Ground state of a quantum graph with one independent loop and six Dirichlet ends

The wires are AB, BC, BD, CF, DE, EG, EH, FI, GJ, IJ, CO, DO, FO, GO, IO, JO of length 1. On each, the Hamiltonian is −d²/dx². At an end marked O, ψ = 0. At the vertices A to J, ψ is continuous and its outgoing slopes add up to zero. Bound the lowest level λ₁.

Bounds are rounded outwards (lower ones down, upper ones up), and the tabulated energies are rounded up. Gaps come from the printed bounds.

The total length is 16, and cutting AB or EH would isolate a part from O, so rearrangement onto an interval with one free end gives λ₁ ≥ π²/1024 ≥ 0.00963.

The torsion function w solves −w″ = 1. Its vertex values, named after the vertices, obey Σ(own − neighbour's)/ℓ = Σℓ/2, summed over a vertex's wires, of lengths ℓ:

2A − 2B = 1
−2A + 6B − 2C − 2D = 3
−2B + 6C − 2F = 3
−2B + 6D − 2E = 3
−2D + 6E − 2G − 2H = 3
−2C + 6F − 2I = 3
−2E + 6G − 2J = 3
−2E + 2H = 1
−2F + 6I − 2J = 3
−2G − 2I + 6J = 3

So (A, B, C, D, E, F, G, H, I, J) = (140, 123, 79, 99, 123, 63, 79, 140, 59, 63)/34.

wire | ℓ | w, with x from the first end | maximum | ∫w | ∫w²
AB | 1 | 70/17 − x²/2 | 70/17 at A | 3.951 | 15.632
BC | 1 | 123/34 − 27x/34 − x²/2 | 123/34 at B | 3.054 | 9.467
BD | 1 | 123/34 − 7x/34 − x²/2 | 123/34 at B | 3.348 | 11.252
CF | 1 | 79/34 + x/34 − x²/2 | 2.324 at x = 1/34 | 2.172 | 4.736
DE | 1 | 99/34 + 41x/34 − x²/2 | 123/34 at E | 3.348 | 11.252
EG | 1 | 123/34 − 27x/34 − x²/2 | 123/34 at E | 3.054 | 9.467
EH | 1 | 123/34 + x − x²/2 | 70/17 at H | 3.951 | 15.632
FI | 1 | 63/34 + 13x/34 − x²/2 | 1.926 at x = 13/34 | 1.877 | 3.527
GJ | 1 | 79/34 + x/34 − x²/2 | 2.324 at x = 1/34 | 2.172 | 4.736
IJ | 1 | 59/34 + 21x/34 − x²/2 | 1.926 at x = 21/34 | 1.877 | 3.527
CO | 1 | 79/34 − 31x/17 − x²/2 | 79/34 at C | 1.245 | 2.002
DO | 1 | 99/34 − 41x/17 − x²/2 | 99/34 at D | 1.539 | 3.077
FO | 1 | 63/34 − 23x/17 − x²/2 | 63/34 at F | 1.010 | 1.307
GO | 1 | 79/34 − 31x/17 − x²/2 | 79/34 at G | 1.245 | 2.002
IO | 1 | 59/34 − 21x/17 − x²/2 | 59/34 at I | 0.951 | 1.157
JO | 1 | 63/34 − 23x/17 − x²/2 | 63/34 at J | 1.010 | 1.307

For a positive function, the least value of −w″/w is a lower bound (Barta), so λ₁ ≥ 1/max w ≥ 0.2428. As a trial state, w gives λ₁ ≤ ∫w/∫w² ≈ 35.804/100.08, at most 0.3578.

Grounding one more vertex (ψ = 0 there) gives a lowest level of at most λ₂. The new torsion function peaks at 105/29 for A, 3.159 for B, 3.701 for C, 67/29 for D, 3.159 for E, 3.916 for F, 3.701 for G, 105/29 for H, 179/46 for I and 3.916 for J. With D grounded it has A = 67/29, B = 105/58, C = 47/29, E = 105/58, F = 45/29, G = 47/29, H = 67/29, I = 89/58, J = 45/29 and peaks at A and at H, so Barta gives λ₂ ≥ 0.432.

The energy of w is 35.804/100.08 ≈ 0.35775, and its variance is 16/100.08 − 0.35775² ≈ 0.0319. Temple's bound is 0.35775 − 0.0319/(0.432 − 0.35775), which leaves nothing. Each further step solves −v″ = w and replaces w by v. The table gives its energy and variance, and Temple's bound both with λ₂ ≥ 0.432 and with λ₂ ≥ 0.651, which an exact count of levels proves.

step | upper | variance | lower, with 0.432 | with 0.651 | smaller gap/upper | time so far
1 | 0.3578 | 0.0319 | no bound | 0.2490 | 30% | <1 ms
2 | 0.338042 | 0.001611 | 0.3208 | 0.3328 | 1.6% | 2 ms
3 | 0.33588 | 0.000185 | 0.33395 | 0.33529 | 0.18% | 4 ms
4 | 0.335626 | 2.15×10⁻⁵ | 0.335402 | 0.335557 | 0.021% | 6 ms